Magnetization steps of spins 1/2 on a polyhedron of 14 triangles and 6 quadrilaterals

All 15 sites have spin s = 1/2. H = Σ J Sᵢ·Sⱼ over 33 bonds:
J = 1 on the path 1–2–…–15, 1–3, 1–4, 1–11, 2–11, 2–12, 3–8, 3–14, 4–6, 5–7, 5–8, 6–10, 6–11, 7–9, 8–14, 9–15, 10–13, 10–15, 12–14, 13–15
Bound the lowest energy E(S) of each total spin. With M the total Sᶻ, which M are provably the ground state's in H − hM?

Bounds on E(S) are rounded outwards (lower ones down, upper ones up), and the largest ε is rounded up. Gaps, steps and percentages come from the printed numbers.

The polarized state has E(15/2) = 33×0.25 = 8.25. A magnon Σ uᵢS⁻ᵢ lowers this by ε if εuᵢ = Σⱼ J sⱼ(uᵢ − uⱼ). Here Σⱼ J sⱼ is 2 on {1,2,4,5,7,9,12,13,15} and 2.5 on {3,6,8,10,11,14}, which leads to ε(ε − 3/2)(ε − 5/2)³(ε² − 5ε + 11/2)²(ε³ − 7ε² + (57/4)ε − 57/8)² = 0. The largest ε is the top root of ε³ − 7ε² + (57/4)ε − 57/8, just under 3.5568 (2-fold). Magnons are bosons whose hard cores and SᶻSᶻ repulsion (J > 0) only raise the energy, so E(15/2 − k) ≥ 8.25 − 3.5568k, and ε is the saturation field.

For S = 11/2, split H − 3.75M into solvable pieces, whose minima add up to a lower bound. S(A) sums the spins on the sites A, and a ⊗ b → c gives the sizes of two spins and of their sum. M′ is a piece's own M:
  0.5 S₃·S(2,4) − 0.75M′ is least at 1/2 ⊗ 1 → 1/2: 0.5×(−1) − 0.75×(1/2) = −0.875; likewise S₆·S(4,7), S₈·S(5,9), S₁₀·S(9,13), S₁₁·S(1,12) and S₁₄·S(12,15)
  0.5 S₄·S(1,5) − 0.75M′ is least at 1/2 ⊗ 1 → 1/2: 0.5×(−1) − 0.75×(1/2) = −0.875; likewise S₉·S(7,15) and S₁₂·S(2,13)
  0.25 S(1,2,3)² − 0.75M′ is least at spin 1/2: 0.25×0.75 − 0.75×(1/2) = −0.1875; likewise S(1,2,11)², S(5,6,7)², S(5,7,8)², S(10,13,15)² and S(13,14,15)²
  0.25 S(1,3,4)² − 0.75M′ is least at spin 1/2: 0.25×0.75 − 0.75×(1/2) = −0.1875; likewise S(2,11,12)², S(4,5,6)², S(7,8,9)², S(9,10,15)² and S(12,13,14)²
  0.5 S(3,8,14)² − 1.5M′ is least at spin 1/2: 0.5×0.75 − 1.5×(1/2) = −0.375; likewise S(6,10,11)²
Bonds in several pieces get their full J: 2×0.5 = 1 on 1–2, 1–3, 1–4, 1–11, 3–4 (and bonds equivalent by symmetry). The pieces' fields total 5×0.75 = 3.75 on 1, 2, 4, 5, 7, 9, 12, 13, 15; 1.5 + 3×0.75 = 3.75 on 3, 6, 8, 10, 11, 14. Subtract the squares' s(s+1) terms, 9. The sum is −6×0.875 − 3×0.875 − 6×0.1875 − 6×0.1875 − 2×0.375 − 9 = −19.875, so at M = S, E(S) ≥ −19.875 + 3.75S.

A moment bound minimizes ⟨H⟩ requiring only ⟨O†O⟩ ≥ 0 for spin polynomials O of a given degree, and that S² acts as S(S+1) in the moments used. From degree 2 it also uses two facts about a sector's lowest state: ⟨[H, Sᵢ·Sⱼ×Sₖ]⟩ = 0, and ⟨[O, [H, O]]⟩ ≥ 0 for O = Σ c Sᵢ·Sⱼ. At S = 11/2 the sizes are 21 (<0.1 s) and 735 (2 s) moments. Certified bounds on E(S), with the pieces retuned for each S:
S | multiplets | magnons ≥ | pieces ≥ | degree 1 ≥ | degree 2 ≥ | trial ≤
13/2 | 14 | 4.693 | 4.500 | −2.804 | 4.531 | 4.694
11/2 | 90 | 1.136 | 0.750 | −5.682 | 1.051 | 1.343
9/2 | 350 | −2.421 | −3.000 | −8.101 | −1.892 | −1.399
7/2 | 910 | −5.978 | −6.417 | −10.068 | −4.231 | −3.692
5/2 | 1638 | −9.534 | −9.250 | −11.590 | −6.036 | −5.457
3/2 | 2002 | −13.091 | −10.125 | −12.672 | −7.300 | −6.736
1/2 | 1430 | −16.648 | −10.125 | −13.320 | −7.988 | −7.627

Relative to the spectrum's width, about 8.25 + 7.627 = 15.877, the worst gaps to the trial energies are 57% for magnons (at S = 1/2), 24% for pieces (at S = 5/2), 47% for degree 1 (at S = 13/2) and 3.6% for degree 2 (at S = 5/2).

M = S is lowest wherever its trial energy − hS is below the lower bound − hS′ of every other spin S′. That proves these steps below saturation:
  M = 1/2 between h = 0 and −7.3 + 7.627 = 0.327
  M = 11/2 between h = 1.343 + 1.892 = 3.235 and 4.693 − 1.343 = 3.35
The widest of these, at 1/15 of the full M, spans 9.2% of the saturation field. The table leaves M = 3/2, 5/2, 7/2, 9/2 and 13/2 undecided.